Three-photon Rabi model with a Kerr term: can a converged truncation be trusted?

A doublet (σz = ±1, σ₊ = σ₋† = |↑⟩⟨↓|) couples to an untruncated oscillator a. In units of a's quantum,
H = a†a + σz + 0.0048a†²a² + 0.08(a³ + a†³)(σ₊ + σ₋).
Among the states that H connects to |2,↓⟩ (two quanta), the lowest level seems to settle when a few are kept. Is that plateau the sector's ground energy?

Bounds are rounded outwards (lower ones down, upper ones up). Gaps and percentages come from the printed numbers.

a³σ₊ annihilates |2,↓⟩, and a†³σ₊ and a†³σ₋ alternately generate |2,↓⟩, |5,↑⟩, |8,↓⟩, |11,↑⟩, |14,↓⟩, …. In this chain d(n) = ⟨n|H|n⟩ and β(n) = ⟨n−1|H|n⟩², counting sites from 0.
|6j+2,↓⟩: d(2j) = (6j+2) − 1 + 0.0048(6j+2)(6j+1) = 0.1728j² + 6.0864j + 1.0096, β(2j) = 0.0064(6j+2)(6j+1)(6j).
|6j+5,↑⟩: d(2j+1) = (6j+5) + 1 + 0.0048(6j+5)(6j+4) = 0.1728j² + 6.2592j + 6.096, β(2j+1) = 0.0064(6j+5)(6j+4)(6j+3).
Thus d = 1.0096, 6.096, 7.2688, 12.528, 13.8736, 19.3056, 20.824, 26.4288, … and β = 0, 0.384, 2.1504, 6.336, 13.9776, 26.112, 43.776, 68.0064, ….

Cut after sites 1, 2, 3, 4, 6 and 8, the chain gives the upper bounds 0.93519304, 0.93004272, 0.92952113, 0.92946155, 0.92945194 and 0.92945165.

Further along, a flat wave of alternating sign has about this energy:
n | (d(n) + d(n+1))/2 | β(n+1) | β(n+2) | mean d minus both √β
2 | 9.8984 | 6.336 | 13.9776 | 3.64
4 | 16.5896 | 26.112 | 43.776 | 4.86
10 | 38.7368 | 251.328 | 323.9424 | 4.89
20 | 82.5608 | 1677.312 | 1924.4544 | −2.26
40 | 196.1288 | 12201.6 | 13108.8384 | −28.8
100 | 744.1928 | 179802.624 | 185178.4704 | −110
200 | 2348.8328 | 1410228.864 | 1431346.7904 | −35.1
400 | 8150.1128 | 11170153.344 | 11253859.4304 | 1453

For any weight q > 0, a link can lower the energy by at most qψ(n)² + (β/q)ψ(n−1)², by a completed square. So H ≥ diag R, with R(n) = d(n) − q(n) − β(n+1)/q(n+1) and q(0) = 0. The weights q(2j) = 0.004(6j+2)(6j+1) and q(2j+1) = 0.004(6j+5)(6j+4) give, for n ≥ 1,
R(2j) = 0.1728j² + 6.0864j + 1.0096 − 0.004(6j+2)(6j+1) − 1.6(6j+3) = 0.0288j² − 3.5856j − 3.7984,
R(2j+1) = 0.1728j² + 6.2592j + 6.096 − 0.004(6j+5)(6j+4) − 1.6(6j+6) = 0.0288j² − 3.5568j − 3.584.
So the lowest energy is E ≥ R(124) = −115.3984.

Now keep up to 175 sites exact. Positive Schur pivots on those sites prove each lower bound. With S = d(0) − E ≈ 114:
last site kept | lower (pivots) | upper (chain cut there) | gap/S | time
21 | −116 (tail) | 1 | 1.0 | 7 ms
41 | −116 (tail) | −13 | 0.90 | 9 ms
70 | −115.4 (tail) | −52.1 | 0.56 | 10 ms
102 | −115.4 (tail) | −89.5 | 0.23 | 20 ms
137 | −114.09 (tail) | −110.72 | 0.030 | 20 ms
174 | −113.3424 | −113.3413 | 9.6e-6 | 20 ms
(tail): set by the least R further out.

So the plateau is misleading: E lies at least 114.27 below 0.92945165. The last trial state peaks on site 128, |386,↓⟩, with ⟨a†a⟩ ≈ 388 and ⟨σz⟩ ≈ −0.001, where the chain cut after site 8 has ⟨a†a⟩ ≈ 2.06 and ⟨σz⟩ ≈ −0.967 (uncertified). The first bound is short by 1.8% of S.